Lowest level of a decomino with free and attractive walls

A B C ·
D E F G
H I J ·

In the union of these 10 unit squares, a particle has the energy ∫|∇ψ|² + ∮αψ², so that ∂ψ/∂n + αψ = 0 on the boundary. Here α = −0.5 along the left of ADH, the right of J and the top of G; and α = 0 (free, or Neumann) on every other wall. Bound the lowest eigenvalue λ, in the continuum. Also bound s = ∫ψ² over the walls with α = −0.5, for the normalized ground state.

Bounds are rounded outwards (lower ones down, upper ones up). Gaps and the bounds on s come from the printed numbers.

A constant ψ gives λ ≤ (−0.5×5)/10 = −1/4. Along a straight run of squares, the energy per unit probability is at least the lowest level of an interval with the same length and end coefficients.

direction | runs | length | α at the ends | level ≥
along x | ABC | 3 | −0.5, 0 | −0.2923
along x | DEFG | 4 | −0.5, 0 | −0.2667
along x | HIJ | 3 | −0.5, −0.5 | −0.4358
along y | ADH, BEI, CFJ | 3 | 0, 0 | 0
along y | G | 1 | −0.5, 0 | −0.5956

No square's two runs are cheaper than G's, so slicing gives λ ≥ −0.8623.

From above, try a piecewise bilinear ψ with these corner values:

20 13 10  9  ·
20 13 10 11 15
20 13 11 12 11
20 13 11 15  ·

Summed over A to J, ∫|∇ψ|² = (294 + 54 + 10 + 294 + 40 + 12 + 52 + 294 + 24 + 60)/6 = 189 and ∫ψ² = (9948 + 4788 + 3604 + 9948 + 4990 + 4362 + 5422 + 9948 + 5196 + 5430)/36 = 5303/3. The integral of ψ² is 4660/3 where α = −0.5. So λ ≤ −1763/5303 ≤ −0.3324.

Hersch's method gives each shared edge its own number p, and adds p∫ψ² over that edge to the energy on one side and −p∫ψ² on the other, which changes nothing in total. Each square then separates into intervals with these Robin coefficients at their ends (α at walls), and λ is at least the lowest square's level. The table gives each interval's two coefficients and its ground state, with rounded constants and coordinates measured within the square, and adds up the exact levels, each rounded down.

square | x ends: ground state | y ends: ground state | level ≥
A | (−0.5, 0.358): cosh(0.580(1−x) + 0.72) | (−0.016, 0): cosh(0.127(1−y)) | −0.3366 − 0.0161 = −0.3527
B | (−0.358, 0.13): cosh(0.545(1−x) + 0.24) | (−0.055, 0): cosh(0.237(1−y)) | −0.2967 − 0.0561 = −0.3528
C | (−0.13, 0): cosh(0.369(1−x)) | (−0.202, 0): cosh(0.465(1−y)) | −0.1359 − 0.2164 = −0.3523
D | (−0.5, 0.333): cosh(0.594(1−x) + 0.63) | (−0.016, 0.016): exp(−0.016y) | −0.3527 − 0.0003 = −0.3530
E | (−0.333, 0.024): cosh(0.594(1−x) + 0.040) | (−0.052, 0.055): sin(0.0118(1−y) + 0.21) | −0.3525 + 0.0001 = −0.3524
F | (−0.024, −0.265): cosh(0.559x − 0.043) | (−0.202, 0.202): exp(−0.202y) | −0.3121 − 0.0409 = −0.3530
G | (0.265, 0): cos(0.493(1−x)) | (0, −0.5): cosh(0.772y) | 0.2431 − 0.5956 = −0.3525
H | (−0.5, 0.308): cosh(0.608(1−x) + 0.56) | (0, 0.016): cos(0.126y) | −0.3691 + 0.0159 = −0.3532
I | (−0.308, −0.067): cosh(0.635(1−x) − 0.11) | (0, 0.052): cos(0.226y) | −0.4035 + 0.0511 = −0.3524
J | (0.067, −0.5): cosh(0.736x + 0.091) | (0, 0.202): cos(0.435y) | −0.5421 + 0.1891 = −0.3530

Hence λ ≥ −0.3532, set by H. Subdividing tightens this. Each row below uses the optimal p on its grid for the lower bound, and Rayleigh–Ritz with piecewise biquadratic functions for the upper one. Graded parts grow as 1:3:5:… from both ends.

parts per side | numbers p | functions | lower | upper | gap/(−upper) | time
1 | 13 | 55 | −0.3528 | −0.3466 | 1.8% | 9 ms
2 equal | 66 | 189 | −0.3497 | −0.3473 | 0.69% | 20 ms
4 graded | 292 | 697 | −0.34834 | −0.34767 | 0.19% | 40 ms
8 graded | 1224 | 2673 | −0.34791 | −0.34773 | 0.052% | 0.1 s
16 graded | 5008 | 10465 | −0.347790 | −0.347745 | 0.013% | 0.7 s

If α = −0.5 is changed to β, the old ground state shows that the new level is at most −0.347745 + (β + 0.5)s.

β | lower | upper | hence
−0.75 | −0.63266 | −0.63252 | s ≤ 1.14
−0.55 | −0.39707 | −0.39697 | s ≤ 0.987
−0.45 | −0.30187 | −0.30180 | s ≥ 0.917
−0.25 | −0.14613 | −0.14610 | s ≥ 0.806

The best biquadratic trial state has s = 0.951, with 73.5% along the left of ADH, 13.3% along the top of G and 13.2% along the right of J.